21 free fermions in a floor plan of eight rectangles

· A B ·
C D E F
· G H ·

The lettered columns are 2, 1, 2 and 2 wide, and the rows, from the top, 3, 3 and 2 high. Spinless fermions fill the lowest 21 levels λₙ of the continuum −∇² in their union, which has hard walls. Bound each level and the total energy. Which particle numbers close a shell?

Bounds, including those on the gaps between levels, are rounded outwards (lower ones down, upper ones up). Gaps and percentages come from the printed bounds.

With area 36, the Li–Yau bound on the sum is 2π×21²/36 ≥ 76.96. Cutting the region into rectangles, and freeing each side that isn't entirely wall, lowers every level. A rectangle's levels are π² times the sum of (half-waves/length)² along x and y:

piece | size | hard on | levels/π²
AB | 3×3 | left, right, top | (1/3)² + (1/6)² = 5/36; (1/3)² + (1/2)² = 13/36; (2/3)² + (1/6)² = 17/36; (2/3)² + (1/2)² = 25/36; too high: (1/3)² + (5/6)² = 29/36
C | 2×3 | left, bottom, top | (1/4)² + (1/3)² = 25/144; (1/4)² + (2/3)² = 73/144; (3/4)² + (1/3)² = 97/144; too high: (3/4)² + (2/3)² = 145/144
DEGH | 3×5 | bottom | 0 + (1/10)² = 1/100; 0 + (3/10)² = 9/100; (1/3)² + (1/10)² = 109/900; (1/3)² + (3/10)² = 181/900; 0 + (1/2)² = 1/4; (1/3)² + (1/2)² = 13/36; (2/3)² + (1/10)² = 409/900; 0 + (7/10)² = 49/100; (2/3)² + (3/10)² = 481/900; (1/3)² + (7/10)² = 541/900; (2/3)² + (1/2)² = 25/36; too high: 0 + (9/10)² = 81/100
F | 2×3 | right, bottom, top | (1/4)² + (1/3)² = 25/144; (1/4)² + (2/3)² = 73/144; (3/4)² + (1/3)² = 97/144; too high: (3/4)² + (2/3)² = 145/144

Hard partitions raise every level:

piece | size | levels/π²
ABDEGH | 3×8 | (1/3)² + (1/8)² = 73/576; (1/3)² + (1/4)² = 25/144; (1/3)² + (3/8)² = 145/576; (1/3)² + (1/2)² = 13/36; (2/3)² + (1/8)² = 265/576; (1/3)² + (5/8)² = 289/576; (2/3)² + (1/4)² = 73/144; (2/3)² + (3/8)² = 337/576; (1/3)² + (3/4)² = 97/144; (2/3)² + (1/2)² = 25/36; (2/3)² + (5/8)² = 481/576; (1/3)² + (7/8)² = 505/576; (2/3)² + (3/4)² = 145/144; 1 + (1/8)² = 65/64; 1 + (1/4)² = 17/16; (1/3)² + 1 = 10/9; too high: 1 + (3/8)² = 73/64
C, F | 2×3 | (1/2)² + (1/3)² = 13/36; (1/2)² + (2/3)² = 25/36; 1 + (1/3)² = 10/9; too high: (1/2)² + 1 = 5/4

Crouzeix–Raviart levels μₙ on triangles of diameter at most h give 1/λₙ ≤ 1/μₙ + (0.1893h)² (Liu). This proves λ₂₈ ≥ 11.8, which lets the Lehmann–Goerisch method turn 27 piecewise polynomial Ritz functions into lower bounds. Level by level, there are four lower bounds and two upper ones:

n | ≥ cut | ≥ enclosing 7×8 box | ≥ Liu | ≥ Lehmann | ≤ Ritz | ≤ partitioned
1 | 0.098 | 0.355 | 0.758 | 0.76467 | 0.76468 | 1.251
2 | 0.888 | 0.818 | 1.588 | 1.59769 | 1.59771 | 1.714
3 | 1.195 | 0.959 | 1.753 | 1.76785 | 1.76787 | 2.485
4 | 1.370 | 1.422 | 2.155 | 2.16611 | 2.16612 | 3.565
5 | 1.713 | 1.589 | 2.745 | 2.76385 | 2.76386 | 3.565
6 | 1.713 | 1.966 | 3.407 | 3.43407 | 3.43409 | 3.565
7 | 1.984 | 2.193 | 3.940 | 3.97729 | 3.97730 | 4.541
8 | 2.467 | 2.429 | 4.094 | 4.15644 | 4.15649 | 4.952
9 | 3.564 | 2.668 | 4.615 | 4.66040 | 4.66043 | 5.004
10 | 3.564 | 3.200 | 5.192 | 5.25021 | 5.25023 | 5.775
11 | 4.485 | 3.273 | 5.662 | 5.73233 | 5.73237 | 6.649
12 | 4.660 | 3.376 | 5.774 | 5.84250 | 5.84253 | 6.854
13 | 4.836 | 3.839 | 5.906 | 5.98418 | 5.98421 | 6.854
14 | 5.003 | 4.056 | 6.459 | 6.54959 | 6.54969 | 6.854
15 | 5.003 | 4.280 | 6.578 | 6.67341 | 6.67345 | 8.242
16 | 5.274 | 4.610 | 7.549 | 7.66259 | 7.66268 | 8.654
17 | 5.932 | 4.660 | 8.198 | 8.33612 | 8.33660 | 9.939
18 | 6.648 | 5.189 | 8.209 | 8.34997 | 8.35003 | 10.024
19 | 6.648 | 5.652 | 8.703 | 8.88494 | 8.88551 | 10.487
20 | 6.853 | 5.668 | 9.006 | 9.19187 | 9.19260 | 10.967
21 | 6.853 | 5.690 | 9.581 | 9.80354 | 9.80487 | 10.967

Below, bracketing sums the cut and partitioned columns, and the finer Liu row and the last row sum theirs. The other rows are separate runs. Rows with a polynomial degree use Lehmann–Goerisch and Ritz, on meshes that are plain or graded towards the re-entrant corners. Liu's totals are compared with the last upper bound.

method | size | total ≥ | total ≤ | gap/upper | time
bracketing | 4 and 3 pieces | 80 | 133 | 40% | –
Liu, h = 0.79 | 514 edges | 93.11 | – | 18% | 80 ms
Liu, h = 0.20 | 8536 edges | 111.8 | – | 1.5% | 2.4 s
degree 2 | 155 functions | no bound, as Ritz value 27 is 13.71 | 120.1 | – | 10 ms
degree 3 | 367 functions | 98 | 115 | 15% | 40 ms
degree 3, graded | 775 functions | 105.2 | 114.0 | 7.7% | 90 ms
degree 5, graded | 3381 functions | 113.5496 | 113.5534 | 0.0033% | 0.5 s

With λ₂₂ ≥ 10.57205, the lower bounds' mean spacing is 0.467. The widest proved gaps follow 15 particles (at least 0.989, or 2.1 spacings), one particle (at least 0.833, or 1.8 spacings) and 21 particles (at least 0.767, or 1.6 spacings). Even the narrowest, after 17 particles, is at least 0.013, so all 21 levels are simple.